Is there a gap in a chain of 4 species with biased exchange?

Each site of an infinite chain has the states |0⟩, |1⟩, |2⟩, |3⟩, and H = Σhᵢ, where hᵢ acts on 2 consecutive sites as P₁ + 3P₂ + 2P₃ + 2P₄ + 3P₅ + 3P₆, with orthogonal projectors on
P₁: |01⟩ − 3|10⟩
P₂: 2|02⟩ − 3|20⟩
P₃: |03⟩ − 4|30⟩
P₄: |12⟩ − 2|21⟩
P₅: |13⟩ − 2|31⟩
P₆: |23⟩ − 4|32⟩
Bound Δ, the infimum of the positive spectrum over all finite defects and domain walls between zero-energy states.

All bounds are rounded outwards (lower ones down, upper ones up). The percentage after “at least” comes from the printed bounds, and is rounded down.

The moves conserve the counts N(1), N(2) and N(3). Up to period 3, the repeating patterns on which no term acts are 0, 1, 2 and 3.

Upper bounds. H maps a finite defect in such patterns only to other shapes and positions of it, and any positive level among these is at least Δ (z is the Bloch phase per step, tried at ±1). A search of hundreds of defects for low levels gave these examples:
- …000 3 000… only hops, in steps of 1. On it 17H = 34 − 8z − 8z⁻¹. At z = 1 this is 18/17.
- …000 1 000… only hops, in steps of 1. On it 10H = 10 − 3z − 3z⁻¹. At z = 1 this is 2/5.
- …000 2 000… only hops, in steps of 1. On it 13H = 39 − 18z − 18z⁻¹. At z = 1 this is 3/13.

On 3 sites, h₁+h₂ splits the strings on which it acts into connected classes. Those with the lowest nonzero levels are:
001 010 100 (and 1 more with this spectrum): [[1,−3,0], [−3,10,−3], [0,−3,9]]/10, eigenvalues 0, 7/10, 13/10
002 020 200 (and 1 more with this spectrum): [[12,−18,0], [−18,39,−18], [0,−18,27]]/13, eigenvalues 0, 21/13, 57/13
003 030 300 (and 1 more with this spectrum): [[2,−8,0], [−8,34,−8], [0,−8,32]]/17, eigenvalues 0, 26/17, 42/17
012 021 102 120 201 210: [[65,−104,−39,0,0,0], [−104,328,0,0,−180,0], [−39,0,237,−180,0,0], [0,0,−180,322,0,−104], [0,−180,0,0,283,−39], [0,0,0,−104,−39,325]]/130, eigenvalues 0, 0.655, 1.21, 2.38, 3.77, …
013 031 103 130 301 310: [[119,−204,−51,0,0,0], [−204,428,0,0,−80,0], [−51,0,173,−80,0,0], [0,0,−80,422,0,−204], [0,−80,0,0,337,−51], [0,0,0,−204,−51,561]]/170, eigenvalues 0, 0.881, 1.64, 2.02, 3.25, …
112 121 211 (and 1 more with this spectrum): [[2,−4,0], [−4,10,−4], [0,−4,8]]/5, eigenvalues 0, 6/5, 14/5
123 132 213 231 312 321: [[49,−60,−68,0,0,0], [−60,291,0,0,−102,0], [−68,0,187,−102,0,0], [0,0,−102,219,0,−60], [0,−102,0,0,238,−68], [0,0,0,−60,−68,376]]/85, eigenvalues 0, 1.39, 1.79, 3.52, 4.17, …

Lower bounds. Let εₘ be the least nonzero level of m consecutive terms with open ends. Terms more than 1 apart commute, so their products are ≥ 0, and ‖h‖ ≤ 3. Squaring the block and adding its translates, as Knabe did, then gives Δ ≥ (mεₘ − 3)/(m − 1), which no length below makes positive. A semidefinite program also finds a γ for which H² − γH splits into positive m-term pieces and positive distant products, so Δ ≥ γ.
m | largest matrix | εₘ ≥ | in the class of | unknowns in the program | γ | seconds
2 | 6 | 0.6553 | 012 | 6 | 0.230769 | 0.04
3 | 24 | 0.5071 | 0012 | – | not run | 0.02
4 | 60 | 0.4153 | 00122 | – | not run | 0.05
5 | 180 | 0.3644 | 011222 | – | not run | 0.2

A short certificate, checked exactly, is M = {h₁,h₂} + ΣᵢΣ_P aᵢ(P) g(P) Pᵢ ≥ 0, where h = Σg(P) P:
projector | g | a₁, a₂ | g − Σa
P₁ | 1 | 3/5, 11/65 | 3/13
P₂ | 3 | 18/13, 18/13 | 3/13
P₃ | 2 | 1/2, 33/26 | 3/13
P₄ | 2 | 2/3, 43/39 | 3/13
P₅ | 3 | 4/3, 56/39 | 3/13
P₆ | 3 | 1/2, 59/26 | 3/13
The anticommutators have total weight 1 at distance 1, as in H², and farther terms commute and have products ≥ 0. So the translates of M add up to at most H² − (3/13)H, and Δ ≥ 3/13. On each class of connected states on which a term acts, M is
001 010 100 (and 1 more with this spectrum): [[22,−105,117], [−105,510,−585], [117,−585,702]]/1300, characteristic polynomial x(26000x² − 24680x + 273), eigenvalues 0, 0.0112, 0.938
002 020 200 (and 1 more with this spectrum): [[216,−540,324], [−540,1350,−810], [324,−810,486]]/169, eigenvalues 0 (×2), 12.1
003 030 300 (and 1 more with this spectrum): [[561,−2452,832], [−2452,10861,−4212], [832,−4212,3536]]/3757, eigenvalues 0, 0.441, 3.54
012 021 102 120 201 210: eigenvalues 0, 0.00195, 0.0272, 3.01, 8.82, …
013 031 103 130 301 310: eigenvalues 0, 0.358, 0.438, 2.16, 5.58, …
023 032 203 230 302 320: eigenvalues 0, 0.477, 1.55, 5.22, 8.73, …
112 121 211 (and 1 more with this spectrum): [[430,−1172,624], [−1172,3228,−1768], [624,−1768,1040]]/975, eigenvalues 0, 0.0672, 4.75
113 131 311 (and 1 more with this spectrum): [[280,−794,468], [−794,2316,−1456], [468,−1456,1040]]/325, characteristic polynomial x(8125x² − 90900x + 29148), eigenvalues 0, 0.330, 10.9
123 132 213 231 312 321: eigenvalues 0, 0.00942, 0.659, 7.29, 11.4, …
223 232 322 (and 1 more with this spectrum): eigenvalues 0, 0.623, 8.68

The certificate meets the last defect's level, so Δ = 3/13 exactly. The level ε₅ exceeds Δ by at least 57%.